How much frustration a ferromagnet on the kagome lattice with fully connected hexagons survives, J = (J₁, −1, −1)

Spins 1/2 sit on the infinite kagome lattice with fully connected hexagons. Its 2D cell has three sites (A1 to A3), and A2(0,−1) is A2 shifted by (0,−1) cells. Each cell's 15 bonds form three symmetry classes:
class 1, J₁ > 0: A1–A2, A1–A2(0,−1), A1–A3, A1–A3(1,−1), A2–A3, A2–A3(1,0) (making a connected net)
class 2, J₂ = −1: A1–A2(−1,0), A1–A2(1,−1), A1–A3(1,0), A1–A3(0,−1), A2–A3(0,1), A2–A3(1,−1) (second neighbours, making separate nets)
class 3, J₃ = −1: A1–A1(1,0), A2–A2(1,−1), A3–A3(0,1) (diameters of the hexagons, making chains)
H = Σ J Sᵢ·Sⱼ counts each bond once, with ħ = 1. Bound J₁*, the largest J₁ at which the fully polarized state is a ground state.

Bounds, including the single magnon's threshold, are rounded outwards (lower ones down, upper ones up), and a tiny safety margin can shift even round values. Gaps and percentages come from the printed bounds, but the figure after “at least” is the exact difference, rounded down.

Let p₁, p₂, p₃ average the singlet projector Π = 1/4 − S·S by class. A cell's energy exceeds the polarized state's by −6J₁p₁ + 6p₂ + 3p₃. Three spins obey aΠ₁₂ + bΠ₂₃ ≥ Π₁₃/(1/a + 1/b) for a, b > 0, like conductances in series. The path A1–A2(1,−1)–A2 spans a class-1 bond. Sharing each ferromagnetic coupling among that path's symmetry copies gives 1 to its one class-2 bond and 1/2 to its one class-3 bond. So J₁* ≥ 1/(1 + 2) = 1/3.

To test a magnon, tilt the spins by small angles proportional to u = 0, 0, 1 on A1, A2, A3 in every cell. A bond's Π is then proportional to (Δu)², and by class Σ(Δu)² is 4 × 1² = 4, 4 × 1² = 4 and 0. So J₁* ≤ 4/4 = 1.

Each of these optimized states lies below the polarized one for J₁ over its entry, by interval arithmetic.
state | J₁* ≤
one magnon, with Bloch phases (120°, −120°) per cell | 0.501
nine unentangled spins, repeated by (1,1) (1,−2), with p₁ = 0.38 | 0.501
one 16-site and one 2-site cluster, repeated by (3,−3) (1,1), with p₁ = 0.38 | 0.464
one 9-site cluster joined by two 4-site gates, repeated by (1,1) (1,−2), with p₁ = 0.38 | 0.450
A search for compact bound states of two, three or four magnons found none that beats one magnon.

Spread the coefficients of −6J₁p₁ + 6p₂ + 3p₃ over a cluster to make an operator W, perhaps with added terms whose weights cancel over equivalent places. If W ≥ 0, then summing its symmetry copies shows that no state lies below the polarized one, so J₁* ≥ J₁. Here are six of 49 clusters tried with tuned weights, each the best trade-off of bound and simplicity in its size range, except V, picked as a weaker contrast:
I, a 5-site simplex: A1, A3, A1(−1,0), A2(−1,0), A3(0,−1)
II, a 5-site simplex with three of its 22 neighbours: A1, A3, A1(−1,0), A2(−1,0), A3(0,−1), A2(0,−1), A3(−1,1), A1(−2,1)
III, A1 with its ten neighbours: A1, A1(1,0), A1(−1,0), A2, A3, A2(0,−1), A3(1,−1), A2(−1,0), A3(1,0), A3(0,−1), A2(1,−1)
IV, a class-1 bond with eleven of its 13 neighbours: A1, A2, A3, A2(−1,0), A1(−1,1), A1(0,1), A2(0,−1), A3(0,1), A3(0,−1), A1(−1,0), A2(−1,1), A1(1,0), A2(1,−1)
V, A1 with eight of its ten neighbours and four further sites: A1, A2, A3, A2(0,−1), A3(1,−1), A2(−1,0), A3(1,0), A3(0,−1), A2(1,−1), A1(0,1), A1(0,−1), A1(1,−1), A1(−1,1)
VI, A1 with its ten neighbours and four further sites: A1, A1(1,0), A1(−1,0), A2, A3, A2(0,−1), A3(1,−1), A2(−1,0), A3(1,0), A3(0,−1), A2(1,−1), A3(0,1), A2(−1,1), A2(1,−2), A3(1,−2)
The table has the best J₁ at which a search by Newton's method certified each, to 0.001, with the number of free weights in brackets.
cluster | sites | equal weights | tuned weights | added pair terms | added four-site terms | gap relative to 0.450 | seconds
I | 5 | 0.366 | 0.374 (3) | none free | 0.381 (4) | 15% | 0.3
II | 8 | 0.354 | 0.387 (8) | none free | 0.387 (28) | 14% | 1
III | 11 | 0.288 | 0.403 (7) | 0.405 (9) | 0.409 (56) | 9.1% | 28
IV | 13 | 0.385 | 0.409 (17) | 0.411 (33) | not run | 8.7% | 31
V | 13 | 0.264 | 0.377 (8) | 0.383 (14) | not run | 15% | 19
VI | 15 | 0.338 | 0.411 (10) | 0.414 (21) | not run | 8.0% | 56

At J₁ = 0.41, number the sites of VI from 1 to 15 and share out these weights evenly:
Π, class 1, total −2.46: −1.04 over 1–4, 1–5, 1–6, 1–7; −0.48 over 2–9, 2–11, 3–8, 3–10; −0.44 over 4–5, 6–7; −0.38 over 4–9, 5–8, 6–10, 7–11; −0.12 over 12–13, 14–15
Π, class 2, total 6: 2.3 over 1–8, 1–9, 1–10, 1–11; 1.46 over 2–4, 2–7, 3–5, 3–6; 1.02 over 4–7, 5–6; 1.26 over 4–12, 5–13, 6–15, 7–14; −0.04 over 8–10, 9–11
Π, class 3, total 3: 0.99 over 1–2, 1–3; 1.34 over 4–11, 5–10, 6–8, 7–9; 0.67 over 4–13, 5–12, 6–14, 7–15
Interval Cholesky factorization proves W ≥ 0.0029 outside the polarized multiplet, where it vanishes, so J₁* ≥ 0.41. The table's 0.411 comes from a separate certificate at that J₁, with the weights tuned to seven decimals.

The best lower bound is the table's entry for VI with added pair terms, whose certificate isn't printed. So 0.414 ≤ J₁* ≤ 0.450. Cluster VI closes 69% of the distance from 1/3 to 0.450. The softest single magnon found would put the threshold at 0.501, which the state of one 9-site cluster joined by two 4-site gates proves too high by at least 0.050.